Stability against breakup of charges (+3, +1, −1, −1, −2) of masses (5, 3, 1, 1, 1)

Five point charges move in continuous three-dimensional space, with H = Σ pᵢ²/2mᵢ + Σᵢ<ⱼ qᵢqⱼ/rᵢⱼ and ħ = 1. Particles 1 to 5 have charges +3, +1, −1, −1, −2 and masses 5, 3, 1, 1, 1. E is the bottom of the spectrum, at zero total momentum, with identical particles symmetric in space. Labels such as 13 name groups of particles. Is there a bound state, and by how much?

All bounds are rounded outwards (lower ones down, upper ones up), with T and the required −V rounded up. Percentages come from the printed numbers and, except the first trial function's, are rounded down.

By the HVZ theorem the continuum starts at the lowest breakup into two fragments. A trial energy proves binding only against lower bounds on those. A fragment with no attraction counts as 0, and a pair with attraction −g/r and ν = 1/mᵢ + 1/mⱼ has −g²/(2ν). Triples are bounded below by a verified local energy (Barta) or by their pairs, and quadruples by a splitting into triples. Upper bounds come from Gaussians or from their own breakups. Rounded outwards:
13, 14: g = 3, ν = 1.2, energy −3.75
15: g = 6, ν = 1.2, energy −15
23, 24: g = 1, ν = 4/3, energy −0.375
25: g = 2, ν = 4/3, energy −1.5
123, 124: [−3.7569, −3.7500], not shown to be below its pair 13
125: [−15.0192, −15.0000], not shown to be below its pair 15
134: [−6.0664, −6.0556], at least 61% below its pair 13
135, 145: [−15.5887, −15.5468], at least 3.6% below its pair 15
234: [−0.3950, −0.3921], at least 4.5% below its pair 23
235, 245: [−1.5028, −1.5000], not shown to be below its pair 25
1234: [−6.0859, −6.0556]
1235, 1245: [−15.6531, −15.5469]
1345: [−15.7176, −15.5734]
2345: [−1.5032, −1.5000]

The breakups, up to symmetry, are:
fragments | their charges | energy
135 + 24 | 0, 0 | [−15.9637, −15.9218]
1345 + 2 | −1, +1 | [−15.7176, −15.5734]
1235 + 4 | +1, −1 | [−15.6531, −15.5469]
234 + 15 | −1, +1 | [−15.3950, −15.3921]
125 + 34 | +2, −2 | [−15.0192, −15.0000]
134 + 25 | +1, −1 | [−7.5664, −7.5556]
1234 + 5 | +2, −2 | [−6.0859, −6.0556]
235 + 14 | −2, +2 | [−5.2528, −5.2500]
123 + 45 | +3, −3 | [−3.7569, −3.7500]
2345 + 1 | −3, +3 | [−1.5032, −1.5000]
345 + 12 | −4, +4 | 0
The lowest is 135 + 24.

A first trial function is exp(−Σ aᵢⱼrᵢⱼ²), with a₁₃ = a₁₄ = 0.10, a₁₅ = 7.0, a₂₃ = a₂₄ = 0.063, a₂₅ = 0.016 and the rest zero. Its kinetic energy is (3/2)Σaν ≈ (3/2)(2 × 0.10 × 1.2 + 7.0 × 1.2 + 2 × 0.063 × 4/3 + 0.016 × 4/3) ≈ 13.24. Each ⟨1/r⟩ is √(8/(πΩ)), where Ω is the pair's resistance in a network of conductances aᵢⱼ: Ω₁₂ = 10.72, Ω₁₃ = Ω₁₄ = 7.737, Ω₁₅ = 0.1426, Ω₂₃ = Ω₂₄ = 10.17, Ω₂₅ = 10.82, Ω₃₄ = 12.27, Ω₃₅ = Ω₄₅ = 7.860. The potential energy is 3 × 0.4874 − 6 × 0.5737 − 6 × 4.226 − 2 × 0.5004 − 2 × 0.4851 + 0.4556 + 4 × 0.5692 ≈ −26.57. The total, about −13.33, is 16% short of −15.9637.

Sums of such Gaussians, symmetrized and with every aᵢⱼ locally optimized as a random search adds terms, under a growing cap on their widths, give in ball arithmetic the upper bounds U. Margins are relative, and rounded down.
Gaussians | U | margin below −15.9637 | below −15.9218 (no proof) | seconds
1 | −13.43 | −15.9% | −15.7% | 0.02
4 | −15.68 | −1.78% | −1.52% | 0.1
12 | −15.89 | −0.462% | −0.200% | 0.5
35 | −15.9639 | 0.00125% | 0.264% | 1.5
100 | −15.9838 | 0.125% | 0.389% | 5.3
300 | −15.9872 | 0.147% | 0.410% | 30

U first passes −15.9637 with 35 Gaussians. The system is bound, by at least 0.0235. A separate splitting of H into triples gives E ≥ −16.523, so the binding energy is at most 0.602.

In the last trial state (⟨1/r⟩ is rounded so as to raise the energy, and ⟨r⟩ is uncertified):
pairs | qᵢqⱼ | ⟨1/r⟩ | ⟨r⟩ | ⟨r⟩ of the pair alone
12 | +3 | 0.49509 | 2.52 | –
13, 14 | −3 | 0.87700 | 1.95 | 0.600
15 | −6 | 4.9383 | 0.305 | 0.300
23, 24 | −1 | 0.63143 | 2.33 | 2.00
25 | −2 | 0.49763 | 2.53 | 1.00
34 | +1 | 0.46857 | 2.84 | –
35, 45 | +2 | 0.80552 | 1.98 | –
Its potential energy is thus V ≤ −31.974, and its kinetic energy is found to be T ≤ 13.002/m₁ + 0.35553/m₂ + 0.52521/m₃ + 0.52521/m₄ + 12.219/m₅. For other masses the same state, best dilated, gives E ≤ −V²/(4T). That proves binding if it's below each breakup whose fragments don't have opposite charges, since a 1/r tail binds any that do. For a fragment of three or more, lighter particles keep the lower bound, and ones f times as heavy at worst multiply it by f. For example:
change | T | E ≤ | those breakups ≥ | verdict
m₁ × 0.97 | 16.069 | −15.905 | −15.964 (135 + 24) | undecided
m₁ × 1.03 | 15.913 | −16.061 | −16.432 (135 + 24) | undecided
m₃ × 0.97 | 16.005 | −15.969 | −15.964 (135 + 24) | bound
m₃ × 1.03 | 15.974 | −16.000 | −16.432 (135 + 24) | undecided
m₅ × 0.97 | 16.367 | −15.615 | −15.964 (135 + 24) | undecided
m₅ × 1.03 | 15.633 | −16.349 | −16.432 (135 + 24) | undecided
m₃ and m₄ × 0.97 | 16.021 | −15.953 | −15.956 (135 + 24) | undecided
m₃ and m₄ × 1.03 | 15.958 | −16.016 | −16.440 (135 + 24) | undecided
At the original masses it's enough that −V ≥ 31.953 > √(4 × 15.989 × 15.9637). The repulsions add up to at most 5.176 and can only raise thresholds, so they could all be 0.40% stronger.